Free energy of a spin-1 Heisenberg cluster of six sites

Quantum spins a, b, c, d, e, f of size 1 have H = ΣJ S·S′ = a·b + b·c + b·e + b·f + c·d + c·e + c·f. With ħ and Boltzmann's constant 1, bound F = −T ln Z at T = 2.

Bounds are rounded outwards (lower ones down, upper ones up), and the gaps between them come from the printed numbers.

There are 3⁶ = 729 states. With X = S(S + 1) = 2, the means mₙ of Hⁿ over them are m₁ = 0, m₂ = ΣJ²XX′/3 = (7×2²)/3 = 28/3 and, with two triangles, bce and bcf, m₃ = (2/3)ΣΠ(JX) − ΣJ³XX′/6 = (2/3)(2×8) − 28/6 = 6. Exact integer traces give the next ones as 664/3, 8170/27, 194744/27, 1072526/81.

Adding angular momenta, b·(a + e + f) ≥ −4 and c·(b + d + e + f) ≥ −5, so H ≥ −9. Parallel spins give the ceiling 7.

Z/729 is the mean over the spectrum of φ(x) = exp(−(1/2)x), whose derivatives alternate in sign. A Gauss, Radau or Lobatto rule replaces the spectrum by a few weighted nodes with the same first K moments. It fixes none, one or both of those two ends as nodes, and the others are the roots of an orthogonal polynomial. By Hermite's remainder it overestimates Z if it has a node at −9, and otherwise underestimates it.
K = 2: Radau gives (28/271) φ(−9) + (243/271) φ(28/27) ≈ 9.301 + 0.534, so F ≥ −17.756.
   Radau gives (21/25) φ(−4/3) + (4/25) φ(7) ≈ 1.636 + 0.005, so F ≤ −14.173.
K = 3: Lobatto gives 0.044758 φ(−9) + 0.8424 φ(−74/161) + 0.11286 φ(7) ≈ 4.029 + 1.060 + 0.003, so F ≥ −16.439.
   Gauss, from the roots of 42x² − 27x − 392, gives 0.55232 φ(−2.7505) + 0.4477 φ(3.393) ≈ 2.185 + 0.082, so F ≤ −14.820.
K = 4: Radau, from the roots of 3253x² − 7371x − 24886, gives 0.017955 φ(−9) + 0.6501 φ(−1.856) + 0.3319 φ(4.122) ≈ 1.616 + 1.644 + 0.042, so F ≥ −15.573.
   Radau, from the roots of 1477x² + 3157x − 8310, gives 0.36137 φ(−3.670) + 0.57508 φ(1.533) + 0.063547 φ(7) ≈ 2.264 + 0.267 + 0.002, so F ≤ −15.042.
K = 5: Lobatto, from the roots of 373113x² + 221963x − 2363770, gives 0.008507 φ(−9) + 0.4708 φ(−2.832) + 0.4693 φ(2.237) + 0.05143 φ(7) ≈ 0.766 + 1.940 + 0.153 + 0.002, so F ≥ −15.286.
   Gauss, from the roots of x³ − 0.80011x² − 23.200x + 1.4677, gives 0.2205 φ(−4.467) + 0.5974 φ(0.06314) + 0.1821 φ(5.204) ≈ 2.058 + 0.579 + 0.013, so F ≤ −15.132.
K = 6: Radau, from the roots of x³ − 2.67807x² − 18.9447x + 15.8344, gives 0.004161 φ(−9) + 0.31832 φ(−3.6666) + 0.5358 φ(0.7754) + 0.14169 φ(5.5692) ≈ 0.3746 + 1.9909 + 0.3636 + 0.0087, so F ≥ −15.198.
   Radau, from the roots of x³ + 2.6827x² − 15.756x − 18.128, gives 0.1364 φ(−5.081) + 0.5381 φ(−1.038) + 0.2882 φ(3.437) + 0.03731 φ(7) ≈ 1.730 + 0.904 + 0.052 + 0.001, so F ≤ −15.160.

Twenty traces took 0.3 s. Gaps are relative to −T ln 729 − F, which is 1.99 at the last row's midpoint, and K = 11 is skipped.
K | F ≥ | F ≤ | gap
6 | −15.198 | −15.160 | 1.9%
7 | −15.1771 | −15.1686 | 0.43%
8 | −15.1724 | −15.1706 | 0.090%
9 | −15.17135 | −15.17105 | 0.015%
10 | −15.171195 | −15.171143 | 0.0026%
12 | −15.17115704 | −15.17115606 | 4.9×10⁻⁵%
For the lower bound at K = 6, the bond-by-bond floor −14 gives −15.268, and the floor −7.13 from a certified diagonalization gives −15.183.

The susceptibility has χT = tr M²e^(−H/T)/Z, with M = ΣSᶻ. The same rules bound that trace, on the spectrum weighted by M², and it is divided by the opposite bound on Z. The mean of M² over all states is ΣX/3 = 4, that of M²H is (2/9)ΣJXX′ = 56/9, and higher powers of H give 1372/27, 1736/9, 121268/81, 1780552/243. With K = 12:
T | F ≥ | F ≤ | χT ≥ | χT ≤
8 | −53.299 | −53.298 | 3.326 | 3.327
4 | −27.453 | −27.452 | 2.843 | 2.844
2 | −15.172 | −15.171 | 2.269 | 2.270
1 | −9.913 | −9.911 | 1.849 | 1.855
1/2 | −8.20 | −8.08 | 1.41 | 2.47